50 particles with the logarithmic repulsion −ln r in a periodic 2D cell

50 identical classical particles lie in a periodic cell of area 50, which is a 60° rhombus. They and their images interact by v(r) = −ln r, in a uniform neutralizing background. Enclose e₀, the least value of the energy per particle e.

Bounds, including those on the frustration, are rounded outwards (lower ones down, upper ones up). Gaps come from the printed bounds.

The edges are 7.598, 7.598, and the wave exp(2πik·x) with indices (n₁ n₂) has k² = q/43.301, where q = n₁² + n₂² − n₁n₂. Take Ewald's split v = s + w with s = ½E₁(πr²), and let a hat denote the Fourier transform. Then e = b + ½ Σ s(r) + ½ Σ m ŵ(k). The first sum is over a particle's partners and images, averaged over particles, and the second over k ≠ 0, with m = |Σ exp(2πik·x)|²/2500. The constant is b = [−ŝ(0) − w(0)]/2 = −0.6804864. Both sums are nonnegative, so e₀ ≥ −0.6805.

A Bravais lattice fits if its reciprocal basis has integer indices with determinant ±50. The best found are:
basis | q | first three r (partners) | ½ Σ s | ½ Σ m ŵ | e, at most
(1 7) (8 6) | 43, 52 | 0.997 (2), 1.096 (2), 1.147 (2) | 0.0097061 | 0.0120644 | −0.658715
(7 5) (3 −5) | 39, 49 | 0.949 (2), 1.064 (2), 1.325 (2) | 0.011728 | 0.014867 | −0.65389
(3 7) (8 2) | 37, 52 | 0.924 (2), 1.096 (2), 1.316 (2) | 0.012657 | 0.016198 | −0.65163
(1 6) (9 4) | 31, 61 | 0.846 (2), 1.187 (2), 1.393 (2) | 0.01875 | 0.02504 | −0.6366
The best of 304 numerical descents is lower by 0.000411. A particle's nearest partners average 0.12 at 0.93, 0.24 at 0.97–0.98, 4.92 at 1.02–1.12, 0.48 at 1.15 and 0.24 at 1.24–1.25, and its verified energy gives e₀ ≤ −0.659126.

Following Delsarte and Yudin, move a function g(x) = Σ g_k cos(2πk·x)/50 from the first sum to the second. Both stay nonnegative if g lies below s summed over images and g_k ≥ −ŵ(k), and the bound rises by [g₀ − g(0)]/2. Linear programs find g, and Taylor bounds on boxes prove the inequality. Gaps are relative to the 0.0214 between b and the upper bound. Unused waves have g_k = 0, so their ½ Σ m ŵ is dropped, which is listed for the best trial on the same scale. The relaxed (dual) optimum can give an unused wave an impossible m ≤ −0.002, and the first with k² < 5.5 is named.
q up to | waves | lower bound | gap | dropped | violated | seconds
13 | 54 | −0.6786 | 91% | 55% | m(4 4) = −0.37 | 0.1
28 | 108 | −0.6735 | 67% | 53% | m(6 5) = −0.29 | 0.2
48 | 168 | −0.6718 | 59% | 48% | m(7 7) = −0.056 | 0.2
97 | 360 | −0.66073 | 7.5% | under 0.1% | m(10 10) = −0.011 | 0.2
144 | 516 | −0.66052 | 6.5% | under 0.1% | m(14 9) = −0.0073 | 0.3
217 | 792 | −0.660510 | 6.5% | under 0.1% | m(17 10) = −0.0052 | 0.5
So −0.660510 ≤ e₀ ≤ −0.659126.

Some waves of the best certificate, with m averaged over those related by symmetry (uncertified; 0 means zero within the solvers' tolerance):
indices | number | q | k | ŵ | ŵ + g_k | m, relaxed | m, trial
(1 1) | 6 | 1 | 0.152 | 6.41 | 6.41 | 0 | 7×10⁻⁸
(2 1) | 6 | 3 | 0.263 | 1.85 | 1.84 | 0 | 1×10⁻⁶
(2 2) | 6 | 4 | 0.304 | 1.29 | 1.28 | 0 | 5×10⁻⁷
(5 3) | 12 | 19 | 0.662 | 0.0914 | 0.0757 | 0 | 0.00031
(5 5) | 6 | 25 | 0.760 | 0.0449 | 0.0305 | 0 | 2×10⁻⁶
(6 3) | 6 | 27 | 0.790 | 0.0360 | 0.0222 | 0 | 7×10⁻⁵
(6 4) | 12 | 28 | 0.804 | 0.0323 | 0.0189 | 0 | 0.00039
(6 5) | 12 | 31 | 0.846 | 0.0235 | 0.0114 | 0 | 5×10⁻⁵
(6 6) | 6 | 36 | 0.912 | 0.0141 | 0.00440 | 0 | 0.0024
(7 4) | 12 | 37 | 0.924 | 0.0127 | 0.00359 | 0 | 0.00094
(7 5) | 12 | 39 | 0.949 | 0.0104 | 0.00222 | 0 | 0.0041
(7 6) | 12 | 43 | 0.997 | 0.00708 | 0.00071 | 0 | 0.013
(8 4) | 6 | 48 | 1.053 | 0.00441 | 0 | 0.0048 | 0.0088
(7 7) | 6 | 49 | 1.064 | 0.00402 | 0 | 0.30 | 0.012
(8 5) | 12 | 49 | 1.064 | 0.00402 | 0 | 0.17 | 0.40
(8 6) | 12 | 52 | 1.096 | 0.00305 | 0 | 0.18 | 0.011
(8 7) | 12 | 57 | 1.147 | 0.00193 | 0.00018 | 0 | 0.0056
(9 5) | 12 | 61 | 1.187 | 0.00135 | 0.00044 | 0 | 0.017
(9 6) | 12 | 63 | 1.206 | 0.00113 | 0.00052 | 0 | 0.017
(8 8) | 6 | 64 | 1.216 | 0.00104 | 0.00060 | 0 | 0.0038
(9 7) | 12 | 67 | 1.244 | 0.000796 | 0.00072 | 0 | 0.0070
Over all waves, and from unrounded values, the trial's ½ Σ (ŵ + g_k) m is 60% of the gap, with 10% from (5 3), and its pairs' s − g is the rest.

The infinite triangular crystal has e = −0.6605587. This cell provably frustrates it, by between 4.8×10⁻⁵ and 0.0015 per particle.